Relaxation rate of a birth–death process with pairwise autocatalysis

A count n = 0, 1, 2, … rises by one at rate b(n) = 0.5 + 2n(n − 1) (inflow + pairwise autocatalysis) and falls by one at rate d(n) = n + 0.2n(n − 1)(n − 2) (decay + three-body loss). Bound the generator's gap Δ, with no cut-off on n.

Bounds are rounded outwards (lower ones down, upper ones up), and the constant B in Hardy's inequality is rounded up. Percentages come from the printed bounds.

For any observable f, the differences f(n+1) − f(n) decay under a tridiagonal matrix whose row n is −d(n), a(n) = b(n) + d(n+1), −b(n+1). Constants drop out, so its lowest level is Δ. A positive trial vector with successive ratios v(n) gives Chen's Barta-type bound Δ ≥ inf κ(n), κ = a(n) − d(n)/v(n−1) − b(n+1)v(n).
With v = 1, κ = 0.6n² − 4.6n + 1, and runs 1, −3, −5.8, −7.4, −7.8, −7, −5, …. Its least value is at n = 4, and gives no bound.

From π(n+1)/π(n) = b(n)/d(n+1), the equilibrium π runs 0.165, 0.083, 0.021, 0.022, 0.031, 0.045, 0.061, 0.076, 0.085, 0.087, 0.082, 0.071, 0.056, 0.042, 0.029, 0.019, 0.012, 0.0066, 0.0036, …, with median 7 and peaks at 0 and 9. Hardy's inequality gives Δ ≥ 1/(4B), where B is the largest product of a tail's probability and the resistance Σ1/(πb) between it and the median. From the unrounded π, the largest on each side are 0.248 × 40.7 for n ≤ 1 and 0.324 × 0.341 for n ≥ 10. So Δ ≥ 1/(4 × 10.1) ≥ 0.0247.

To force κ ≥ x, take p(n) = b(n+1)v(n) from the pivots p(n) = a(n) − x − b(n)d(n)/p(n−1):
n | b | d | a | p at x = 0.116, rounded down | at 0.118, up
0 | 0.5 | 0 | 1.5 | 1.384 | 1.382
1 | 0.5 | 1 | 2.5 | 2.022 | 2.021
2 | 4.5 | 2 | 8.7 | 4.132 | 4.129
3 | 12.5 | 4.2 | 21.3 | 8.478 | 8.468
4 | 24.5 | 8.8 | 41.5 | 15.95 | 15.93
5 | 40.5 | 17 | 70.5 | 27.21 | 27.17
6 | 60.5 | 30 | 109.5 | 42.68 | 42.59
7 | 84.5 | 49 | 159.7 | 62.57 | 62.37
8 | 112.5 | 75.2 | 222.3 | 86.97 | 86.54
9 | 144.5 | 109.8 | 298.5 | 115.9 | 115.1
10 | 180.5 | 154 | 389.5 | 149.5 | 147.9
11 | 220.5 | 209 | 496.5 | 188.1 | 184.8
12 | 264.5 | 276 | 620.7 | 232.4 | 225.6
13 | 312.5 | 356.2 | 763.3 | 284.2 | 269.8
14 | 364.5 | 450.8 | 925.5 | 347.2 | 316.4
15 | 420.5 | 561 | 1108.5 | 428.9 | 362.9
16 | 480.5 | 688 | 1313.5 | 542.6 | 402.5
17 | 544.5 | 833 | 1541.7 | 705.6 | 414.8
18 | 612.5 | 997.2 | 1794.3 | – | 321.8
19 | 684.5 | 1181.8 | 2072.5 | – | −441.4
As p(17) ≥ b(18), continue with v = 1. Then κ(18 + j) − 0.116 ≥ 0.6j² + 17j + 112.484 ≥ 0, so Δ ≥ 0.116. The pivot −441.4 shows that a finite block has a level at or below 0.118, so Δ ≤ 0.118.

The same two tests, with x optimized:
pivots kept | tail v | Δ ≥ | Δ ≤ | width over the best upper bound | seconds
3 | 1 | none | 0.726 | – | 0.05
7 | 1 | none | 0.183 | – | 0.04
10 | 1 | none | 0.133 | – | 0.04
14 | 1 | 0.1139 | 0.1192 | 4.5% | 0.05
17 | 1 | 0.11682 | 0.11738 | 0.48% | 0.05
21 | 1 | 0.117046 | 0.117067 | 0.018% | 0.04
24 | 1 | 0.117051 | 0.117054 | 0.0026% | 0.05

So 0.117051 ≤ Δ ≤ 0.117054, a width of 0.0026% of the upper bound. Hardy reaches 21% of that bound. The test function n has ⟨b⟩/Var n ≈ 126/22.9, about 47.0 times that bound (uncertified).